Inner projections for two fermions on a ring, with softened dipolar repulsion

Two spin-polarized fermions on a ring have H = ½(p₁² + p₂²) + V, with V = 30/(1 + r³) along the chord r, for unit radius. E is the lowest level with total angular momentum 1.

Bounds are rounded outwards (lower ones down, upper ones up). Gaps come from the printed numbers.

Write the state as f(r) times the free state with momenta 0 and 1. On f, H = 1/2 + K + V, and means ⟨…⟩ have the weight r²/(4 − r²)^(1/2) on [0, 2]. Here Krᵏ = ¼k(k + 2) rᵏ − k(k + 1) rᵏ⁻², so Kr² = −6 + 2r² and Kr³ = −12r + (15/4)r³. Its levels are 0, 2, 6, 12, … ⟨Krᵏ⟩ = 0 and ⟨r⟩ = μ = (16/3)/π ≈ 1.697653 give ⟨r²⟩ = 3, ⟨r³⟩ = (16/5)μ, ⟨r⁴⟩ = 10, ⟨r⁵⟩ = (384/35)μ, ⟨r⁶⟩ = 35, ⟨r⁷⟩ = (4096/105)μ, ⟨r⁸⟩ = 126 and ⟨r⁹⟩ = (32768/231)μ.

Schwarz's inequality gives V ≥ |g⟩⟨g|/⟨g²/V⟩ for any g. Choosing g = (K − ε)f makes this weaker repulsion solvable: it lifts as many of K's levels above ε as the quadratic form G = ⟨fg⟩ + ⟨g²/V⟩ has negative directions. Try f = 1, with Kf = 0 and 1/V = (1 + r³)/30:
⟨(1 + r³)f²⟩ = ⟨1 + r³⟩ = 1 + (16/5)μ.
So G ≈ 0.21442ε² − ε, negative from 0 to 4.664. K's next level is 2, so this proves only E − 1/2 ≥ 2.

At ε = 4.274, two levels must be lifted:
f = 1 − 0.16r² − 0.066r³
g = −3.314 + 0.792r + 0.36384r² + 0.034584r³
⟨fg⟩ ≈ −0.3346
⟨g²/V⟩ ≈ 0.09747;
f = 1 − 3.7r² + 4.1r³
g = 17.926 − 49.2r + 8.4138r² − 2.1484r³
⟨fg⟩ ≈ ⟨17.926 − 49.2r − 57.9124r² + 253.3882r³ − 232.85106r⁴ + 42.44566r⁵ − 8.80844r⁶⟩ ≈ −709.0341
⟨g²/V⟩ ≈ ⟨10.711383 − 58.79728r + 90.743052r² − 19.453363r³ − 49.390794r⁴ + 89.537971r⁵ − 30.010891r⁶ + 9.4064863r⁷ − 1.2050805r⁸ + 0.15385409r⁹⟩ ≈ 709.0106.
G ≈ [[−0.23713, −0.00717], [−0.00717, −0.0235]] is negative definite, so E − 1/2 ≥ 4.274. Bazley's projection on 1, 2, 4 and 8 of K's eigenfunctions gives 2.000, 4.260, 4.2747356 and 4.274742432.

Building f from the first n of 1, r², r³, …, with Rayleigh–Ritz in the same, encloses E − 1/2. Gaps are relative to V's shift of this level, about 4.27.
n | lower | upper | gap | time
2 | 4.260 | 4.344 | 2.0% | 10 ms
3 | 4.2741 | 4.2757 | 0.037% | 10 ms
4 | 4.274720 | 4.274757 | 0.00087% | 10 ms
6 | 4.27474216 | 4.27474252 | 8.4×10⁻⁶% | 20 ms
8 | 4.2747424323 | 4.2747424357 | 8.0×10⁻⁸% | 40 ms
So 4.7747424323 ≤ E ≤ 4.7747424357.